Which solvable potential comes closest to the attractive Hellmann potential in five dimensions?

In the continuum in five dimensions, H = −½∇² + V(r) in atomic units, with V(r) = −(1 + 0.5e^(−2r))/r. With n radial nodes, bound the levels (n = 0, ℓ = 0), (n = 1, ℓ = 0), (n = 0, ℓ = 2) and (n = 2, ℓ = 0) by pointwise comparison with solvable potentials. Errors, in brackets, are relative to the binding energy.

Bounds are rounded outwards (lower ones down, upper ones up). Errors and the gap come from the printed numbers.

Let U be V plus the centrifugal term. If U − W ≥ c everywhere, min–max puts each level above c plus W's level, and U − W ≤ c puts it below. Each c is proved in interval arithmetic, for rounded parameters. Only some of the forms tried are listed. On each side the last is the best, leaving aside any that barely improves on a simpler one. Errors are measured from the middle of the node count's interval.

For n = 0, ℓ = 0, U = −(1 + 0.5e^(−2r))/r + 1/r², and a validated node count gives −0.12667 < E < −0.12666.
- The Kratzer form, W = ½[s(s − 1)/r² − b/r], has the level ½[−b²/(2n + 2s)²]. With s = 1.91 and b = 1.87: W = 0.86905/r² − 0.935/r and U − W ≥ −0.00812, tightest at r ≈ 3.9. Adding ½[−(1.87/3.82)²] ≈ −0.11982 gives E ≥ −0.1280 (1.1%).
- The oscillator form, W = ½[s(s − 1)/r² + b²r²], has the level ½[b(4n + 2s + 1)]. With s = 2 and b = 0.0656: W = 1/r² + 0.00215168r² and U − W ≤ −0.2439, tightest at r ≈ 6.1. Adding ½[0.0656·5] ≈ 0.1640 gives E ≤ −0.079 (38%).
- Coulomb, with s = 2 and b = 2: W = 1/r² − 1/r and U − W ≤ 0, tightest at r = ∞. Adding ½[−(2/4)²] ≈ −0.12500 gives E ≤ −0.1250 (1.3%).
- From above, the search found no gain from moving s away from 2 in the Coulomb and oscillator forms.
The gap is 2.4%. This is how far the two best curves lie from U:
r | 1.5 | 2.7 | 4.6 | 7.2 | 10
probability inside r | 2% | 15% | 50% | 85% | 97%
Kratzer, below | 0.00639 | 0.00117 | 0.00017 | 0.00162 | 0.00293
Coulomb, above | 0.01660 | 0.00084 | 0.00001 | 4×10⁻⁸ | 1×10⁻¹⁰

For n = 1, ℓ = 0, U = −(1 + 0.5e^(−2r))/r + 1/r², and a validated node count gives −0.056095 < E < −0.056094.
- Kratzer, with s = 1.93 and b = 1.96: W = 0.89745/r² − 0.98/r and U − W ≥ −0.000976, tightest at r ≈ 10. Adding ½[−(1.96/5.86)²] ≈ −0.055935 gives E ≥ −0.05692 (1.5%).
- Oscillator, with s = 2 and b = 0.0108: W = 1/r² + 0.00005832r² and U − W ≤ −0.07328, tightest at r ≈ 21. Adding ½[0.0108·9] ≈ 0.04860 gives E ≤ −0.0246 (56%).
- Coulomb, with s = 2 and b = 2: W = 1/r² − 1/r and U − W ≤ 0, tightest at r = ∞. Adding ½[−(2/6)²] ≈ −0.055556 gives E ≤ −0.05555 (0.97%).

For n = 0, ℓ = 2, U = −(1 + 0.5e^(−2r))/r + 6/r², and a validated node count gives −0.0312500802 < E < −0.0312500801.
- Kratzer, with s = 3.97 and b = 1.97: W = 5.89545/r² − 0.985/r and U − W ≥ −0.0005381, tightest at r ≈ 14. Adding ½[−(1.97/7.94)²] ≈ −0.0307795 gives E ≥ −0.031318 (0.22%).
- Oscillator, with s = 4 and b = 0.0111: W = 6/r² + 0.000061605r² and U − W ≤ −0.07464, tightest at r ≈ 20. Adding ½[0.0111·9] ≈ 0.04995 gives E ≤ −0.0246 (21%).
- Coulomb, with s = 4 and b = 2: W = 6/r² − 1/r and U − W ≤ 0, tightest at r = ∞. Adding ½[−(2/8)²] ≈ −0.0312500000 gives E ≤ −0.031250000 (0.00026%).

For n = 2, ℓ = 0, U = −(1 + 0.5e^(−2r))/r + 1/r², and a validated node count gives −0.031484 < E < −0.031483.
- Kratzer, with s = 1.93 and b = 1.97: W = 0.89745/r² − 0.985/r and U − W ≥ −0.000549, tightest at r ≈ 14. Adding ½[−(1.97/7.86)²] ≈ −0.031409 gives E ≥ −0.03196 (1.5%).
- Oscillator, with s = 2 and b = 0.00362: W = 1/r² + 0.0000065522r² and U − W ≤ −0.03536, tightest at r ≈ 43. Adding ½[0.00362·13] ≈ 0.02353 gives E ≤ −0.0118 (63%).
- Coulomb, with s = 2 and b = 2: W = 1/r² − 1/r and U − W ≤ 0, tightest at r = ∞. Adding ½[−(2/8)²] ≈ −0.031250 gives E ≤ −0.03125 (0.74%).

By these comparisons, the step from (n = 2, ℓ = 0) up to (n = 0, ℓ = 2) is between −0.00007 and 0.00071, which leaves their order open.